Necessary and sufficient conditions for the well r⁴e^(−r²) to bind in two dimensions

In the continuum in two dimensions, H = −∇² − g v(r) (ħ = 1, mass ½), with v(r) = r⁴e^(−r²). For angular momenta m = 1, 2, 3, 5, 6, 7 and 15, bound the coupling at which the first bound state appears.

Bounds and their coefficients are rounded outwards (lower bounds down, sufficient couplings up). The table of lower bounds and the errors come from the printed numbers.

With t = ln r and λ = m, a sector binds exactly when some w(t), which stands for the radial function, has ∫(w′² + λ²w²) dt < g∫q w² dt, where q = r²v. Hölder's inequality and the sharp Sobolev inequality on the line then require g^p I(p) ≥ C(2λ)^(2p−1), with I(p) = ∫q^p dt and C = p^p Γ(p)²/((p − 1)^(p−1) Γ(2p)) (Glaser–Martin–Grosse–Thirring). p = 1 is Bargmann's condition.

I(1) = ∫ r⁵e^(−r²) dr = 1, so g ≥ 2λ
I(5/4) = ∫ r^(13/2) e^(−5r²/4) dr ≈ 0.957797, so g ≥ 2.6689λ^(6/5)
I(3/2) = ∫ r⁸e^(−3r²/2) dr = 35√6 √π/162 ≈ 0.938002, so g ≥ 2.6650λ^(4/3)
I(2) = ∫ r¹¹e^(−2r²) dr = 15/16 = 0.9375, so g ≥ 2.3851λ^(3/2)
I(3) = ∫ r¹⁷e^(−3r²) dr = 2240/2187 ≈ 1.02423, so g ≥ 1.9156λ^(5/3)
I(4) = ∫ r²³e^(−4r²) dr = 155925/131072 ≈ 1.18961, so g ≥ 1.6430λ^(7/4)
I(6) = ∫ r³⁵e^(−6r²) dr = 14889875/8503056 ≈ 1.75112, so g ≥ 1.3589λ^(11/6)
p → ∞ is Hardy's bound. q peaks at r ≈ 1.73, where dq/dr = (6r⁵ − 2r⁷)e^(−r²) vanishes, and q ≤ 1929/1435 gives g ≥ 0.74390λ².

The resulting lower bounds on g are:
m | p = 1 | 5/4 | 3/2 | 2 | 3 | 4 | 6 | ∞
1 | 2.00 | 2.668 | 2.665 | 2.38 | 1.91 | 1.64 | 1.35 | 0.743
2 | 4.00 | 6.13 | 6.71 | 6.74 | 6.08 | 5.52 | 4.84 | 2.97
3 | 6.00 | 9.97 | 11.53 | 12.393 | 11.95 | 11.2 | 10.1 | 6.69
5 | 10.0 | 18.4 | 22.7 | 26.6 | 28.006 | 27.46 | 25.9 | 18.5
6 | 12.0 | 22.9 | 29.0 | 35.0 | 37.95 | 37.79 | 36.2 | 26.7
7 | 14.0 | 27.5 | 35.6 | 44.1 | 49.06 | 49.49 | 48.1 | 36.4
15 | 30.0 | 68.8 | 98.5 | 138 | 174 | 187.8 | 194.69 | 167

Any trial w gives a sufficient coupling, the left side's integral over the right's. Calogero's has a kink at r = R, and the Sobolev optimizers are smooth.
m = 1: min(r/R, R/r) with R = 1.7 gives 2/0.65303, or 3.07. √sech(2 ln(r/1.6)) gives (3π/4)/0.864590, or 2.726.
m = 2: min(r/R, R/r)² with R = 1.7 gives 4/0.47146, or 8.49. sech(2 ln(r/1.6)) gives (16/3)/0.771030, or 6.918.
m = 3: min(r/R, R/r)³ with R = 1.7 gives 6/0.36326, or 16.6. sech(3 ln(r/1.7)) gives 8/0.640745, or 12.486.
m = 5: min(r/R, R/r)⁵ with R = 1.7 gives 10/0.24413, or 41.0. sech²(5 ln(r/1.7)/2) gives 16/0.569358, or 28.102.
m = 6: min(r/R, R/r)⁶ with R = 1.7 gives 12/0.20864, or 57.6. sech²(3 ln(r/1.7)) gives (96/5)/0.502896, or 38.179.
m = 7: min(r/R, R/r)⁷ with R = 1.7 gives 14/0.181818, or 77.1. sech³(7 ln(r/1.7)/3) gives (128/5)/0.515320, or 49.678.
m = 15: min(r/R, R/r)¹⁵ with R = 1.8 gives 30/0.087598, or 343. sech⁵(3 ln(r/1.7)) gives (5120/77)/0.339984, or 195.58.

A validated node count gives the true thresholds, and relative errors are measured from the middle of its interval. The table has them for the better upper bound and for the best finite p above. Its last columns share out the latter's loss, unless that is negligible, between the two inequalities, in the true state (uncertified).
m | between | upper bound's error | p | its error | Hölder's share | Sobolev's
1 | 2.7067 and 2.7068 | 0.71% | 5/4 | 1.4% | 66% | 34%
2 | 6.8498 and 6.8499 | 0.99% | 2 | 1.6% | 69% | 31%
3 | 12.4509 and 12.4510 | 0.28% | 2 | 0.47% | 73% | 27%
5 | 28.0686 and 28.0687 | 0.12% | 3 | 0.22% | 75% | 25%
6 | 38.0959 and 38.0960 | 0.22% | 3 | 0.38% | 65% | 35%
7 | 49.6059 and 49.6060 | 0.15% | 4 | 0.23% | 66% | 34%
15 | 195.171 and 195.172 | 0.21% | 6 | 0.25% | 57% | 43%